Two-photon Rabi model: which of two sectors lies lower

A doublet (σz = ±1, σ₊ = σ₋† = |↑⟩⟨↓|) couples to an untruncated oscillator a. In units of a's quantum,
H = a†a + 1.5σz + 0.25(a² + a†²)(σ₊ + σ₋).
E₁ is the lowest energy among the states that H connects to |0,↓⟩ (no quanta), and E₂ the same for |1,↓⟩. Enclose E₂ − E₁.

Bounds are rounded outwards (lower ones down, upper ones up), and pivots are rounded down. Gaps come from the printed numbers.

First sector. a²σ₊ annihilates |0,↓⟩, and a†²σ₊ and a†²σ₋ alternately generate |0,↓⟩, |2,↑⟩, |4,↓⟩, |6,↑⟩, |8,↓⟩, …. In this chain d(n) = ⟨n|H|n⟩ and β(n) = ⟨n−1|H|n⟩², counting sites from 0.
|4j,↓⟩: d(2j) = 4j − 1.5, β(2j) = 0.0625(4j)(4j−1).
|4j+2,↑⟩: d(2j+1) = (4j+2) + 1.5 = 4j + 3.5, β(2j+1) = 0.0625(4j+2)(4j+1).
Thus d = −1.5, 3.5, 2.5, 7.5, 6.5, 11.5, 10.5, 15.5, … and β = 0, 0.125, 0.75, 1.875, 3.5, 5.625, 8.25, 11.375, ….

Second sector. a²σ₊ annihilates |1,↓⟩, and a†²σ₊ and a†²σ₋ alternately generate |1,↓⟩, |3,↑⟩, |5,↓⟩, |7,↑⟩, |9,↓⟩, ….
|4j+1,↓⟩: d(2j) = (4j+1) − 1.5 = 4j − 0.5, β(2j) = 0.0625(4j+1)(4j).
|4j+3,↑⟩: d(2j+1) = (4j+3) + 1.5 = 4j + 4.5, β(2j+1) = 0.0625(4j+3)(4j+2).
Thus d = −0.5, 4.5, 3.5, 8.5, 7.5, 12.5, 11.5, 16.5, … and β = 0, 0.375, 1.25, 2.625, 4.5, 6.875, 9.75, 13.125, ….

In the first sector, ψ = (50, −4, 1) has Σψ² = 2517 and Σdψ² = −3750 + 56 + 2.5 = −3691.5, and the links subtract 2(200√0.125 + 4√0.75) ≥ 148.3, so ⟨H⟩ ≤ (−3691.5 − 148.3)/2517 ≤ −1.525. For any weight q > 0, a link can lower the energy by at most qψ(n)² + (β/q)ψ(n−1)², by a completed square. So H ≥ diag R, with R(n) = d(n) − q(n) − β(n+1)/q(n+1) and q(0) = 0. In the second sector, q(2j) = 0.625(4j+1) and q(2j+1) = 0.625(4j+3) give, for n ≥ 1,
R(2j) = 4j − 0.5 − 0.625(4j+1) − 0.1(4j+2) = 1.1j − 1.325,
R(2j+1) = 4j + 4.5 − 0.625(4j+3) − 0.1(4j+4) = 1.1j + 2.225.
Beyond site 3, R(n) ≥ R(4) = 0.875 ≥ x = −0.58, so there the pivots of H − x, eliminated inwards by p(n) = d(n) − x − β(n+1)/p(n+1), are at least q(n). From q(4) = 5.625, rounding down:
p(3): 9.08 − 4.5/5.625 → 8.28
p(2): 4.08 − 2.625/8.28 → 3.762
p(1): 5.08 − 1.25/3.762 → 4.747
p(0): 0.08 − 0.375/4.747 → 0.001
All are positive, so E₂ ≥ −0.58 > −1.525 ≥ E₁.

Conversely, for E₂, ψ = (50, −6, 2) has Σψ² = 2540 and Σdψ² = −1250 + 162 + 14 = −1074, and the links subtract 2(300√0.375 + 12√1.25) ≥ 394.2, so ⟨H⟩ ≤ (−1074 − 394.2)/2540 ≤ −0.578. For E₁, q(2j) = 0.625(4j) and q(2j+1) = 0.625(4j+2) give
R(2j) = 4j − 1.5 − 0.625(4j) − 0.1(4j+1) = 1.1j − 1.6,
R(2j+1) = 4j + 3.5 − 0.625(4j+2) − 0.1(4j+3) = 1.1j + 1.95.
Beyond site 3, R(n) ≥ R(4) = 0.6 ≥ x = −1.527, and from q(4) = 5:
p(3): 9.027 − 3.5/5 → 8.327
p(2): 4.027 − 1.875/8.327 → 3.801
p(1): 5.027 − 0.75/3.801 → 4.829
p(0): 0.027 − 0.125/4.829 → 0.001
Hence 0.945 ≤ E₂ − E₁ ≤ −0.578 + 1.527 = 0.949.

With more digits, and the two gaps' sum relative to the splitting of about 0.947:
last site kept | E₁ | E₂ | both gaps/splitting | decided | time
1 | [−1.5265, −1.5248] | [−0.5802, −0.5739] | 0.0084 | yes | 7 ms
2 | [−1.52597, −1.52582] | [−0.57945, −0.57858] | 0.0011 | yes | 7 ms
3 | [−1.5258877, −1.5258828] | [−0.579002, −0.578961] | 4.8e-5 | yes | 6 ms
So 0.946880 ≤ E₂ − E₁ ≤ 0.946927 from the last row, against 1 without the coupling. The last row's upper states have ⟨a†a⟩ ≈ 0.0118 and ⟨σz⟩ ≈ −0.989, against ⟨a†a⟩ ≈ 1.04 and ⟨σz⟩ ≈ −0.967 (uncertified).

With the couplings scaled by λ:
λ | E₂ − E₁
0.25 | [0.996, 0.997]
0.5 | [0.987, 0.988]
0.75 | [0.970, 0.971]
1 | [0.946, 0.947]
1.25 | [0.913, 0.914]
1.5 | [0.868, 0.869]